A nonomino in the magnetic field B = 2

· ■ · · ·
· ■ ■ · ·
■ ■ ■ ■ ■
· · ■ · ·

These unit squares have the origin at the picture's lower left corner. Bound the lowest eigenvalue λ₁ of the continuum (−i∇ − A)², with curl A = B and hard walls.

Bounds, including that on |A|, are rounded outwards (lower ones down, upper ones up). Percentages come from the printed bounds.

The flux is 2×9/2π = 2.86 quanta. Take A = B(−0.1x − 0.6y + 1.4, 0.4x + 0.1y − 1).

hull corner | A/B | squared
(0, 1) | (0.8, −0.9) | 1.45
(2, 0) | (1.2, −0.2) | 1.48
(3, 0) | (1.1, 0.2) | 1.25
(5, 1) | (0.3, 1.1) | 1.3
(5, 2) | (−0.3, 1.2) | 1.53
(2, 4) | (−1.2, 0.2) | 1.48
(1, 4) | (−1.1, −0.2) | 1.25
(0, 2) | (0.2, −0.8) | 0.68

So |A| ≤ 1.24B, and by the triangle inequality no √λₙ moves faster than 1.24 per unit of B. If the bound so carried for level n exceeds Ritz value n − 1, Lehmann–Goerisch restores tight lower bounds below n. Each step thus spends at least one level. At B = 0, where Lehmann–Goerisch starts the chain from Liu's bound on a higher level, 4.0333 ≤ λ₁ ≤ 4.0341. Each row carries one bound to the next field, checks it against the Ritz value below it, and encloses λ₁ there.

at the old B | new B | carried bound | Ritz | λ₁
λ₂₅ ≥ 46.38 | 0.02 | (√46.38 − 0.0248)² ≥ 46.04 | λ₂₄ ≤ 45.46 | 4.033 to 4.035
λ₂₃ ≥ 44.10 | 0.04 | (√44.10 − 0.0248)² ≥ 43.77 | λ₂₂ ≤ 42.56 | 4.033 to 4.035
λ₂₀ ≥ 41.44 | 0.06 | (√41.44 − 0.0248)² ≥ 41.12 | λ₁₉ ≤ 40.15 | 4.033 to 4.035
λ₁₉ ≥ 39.80 | 0.16 | (√39.80 − 0.124)² ≥ 38.25 | λ₁₈ ≤ 37.32 | 4.035 to 4.037
λ₁₈ ≥ 37.05 | 0.24 | (√37.05 − 0.0992)² ≥ 35.85 | λ₁₇ ≤ 35.13 | 4.037 to 4.039
λ₁₇ ≥ 34.88 | 0.3 | (√34.88 − 0.0744)² ≥ 34.00 | λ₁₆ ≤ 33.44 | 4.040 to 4.042
λ₁₅ ≥ 32.88 | 0.58 | (√32.88 − 0.3472)² ≥ 29.01 | λ₁₄ ≤ 28.83 | 4.059 to 4.061
λ₁₄ ≥ 28.65 | 0.68 | (√28.65 − 0.124)² ≥ 27.33 | λ₁₃ ≤ 27.08 | 4.068 to 4.070
λ₁₃ ≥ 26.87 | 0.8 | (√26.87 − 0.1488)² ≥ 25.34 | λ₁₂ ≤ 25.14 | 4.082 to 4.084
λ₁₂ ≥ 24.93 | 0.94 | (√24.93 − 0.1736)² ≥ 23.22 | λ₁₁ ≤ 22.93 | 4.101 to 4.103
λ₁₁ ≥ 22.75 | 1 | (√22.75 − 0.0744)² ≥ 22.04 | λ₁₀ ≤ 21.82 | 4.110 to 4.112
λ₁₀ ≥ 21.68 | 1.18 | (√21.68 − 0.2232)² ≥ 19.65 | λ₉ ≤ 19.39 | 4.140 to 4.142
λ₉ ≥ 19.36 | 1.4 | (√19.36 − 0.2728)² ≥ 17.03 | λ₈ ≤ 16.82 | 4.184 to 4.186
λ₈ ≥ 16.77 | 1.5 | (√16.77 − 0.124)² ≥ 15.76 | λ₇ ≤ 15.60 | 4.206 to 4.208
λ₇ ≥ 15.51 | 1.54 | (√15.51 − 0.0496)² ≥ 15.12 | λ₆ ≤ 14.85 | 4.216 to 4.218
λ₆ ≥ 14.78 | 1.76 | (√14.78 − 0.2728)² ≥ 12.75 | λ₅ ≤ 12.54 | 4.271 to 4.273
λ₅ ≥ 12.47 | 1.82 | (√12.47 − 0.0744)² ≥ 11.95 | λ₄ ≤ 11.81 | 4.288 to 4.290
λ₄ ≥ 11.73 | 1.96 | (√11.73 − 0.1736)² ≥ 10.57 | λ₃ ≤ 10.40 | 4.328 to 4.330
λ₃ ≥ 10.30 | 2 | (√10.30 − 0.0496)² ≥ 9.984 | λ₂ ≤ 7.742 | 4.3402 to 4.3417

After 19 steps with 1856 quintic functions (15 s), 4.3402 ≤ λ₁ ≤ 4.3417, a width of 0.49% of the magnetic shift, which is about 4.3417 − 4.0333 = 0.3084. Also 7.733 ≤ λ₂ ≤ 7.742. The Landau bound λ₁ ≥ B reaches 46% of λ₁, and the diamagnetic bound, which is the field-free 4.0333, reaches 93%. Uncertified, the field-free state has the position covariance C ≈ [0.194, −0.041; −0.041, 0.185], so its shift B² det C/tr C ≈ 0.361 in the best linear gauge is 1.17 times the true one.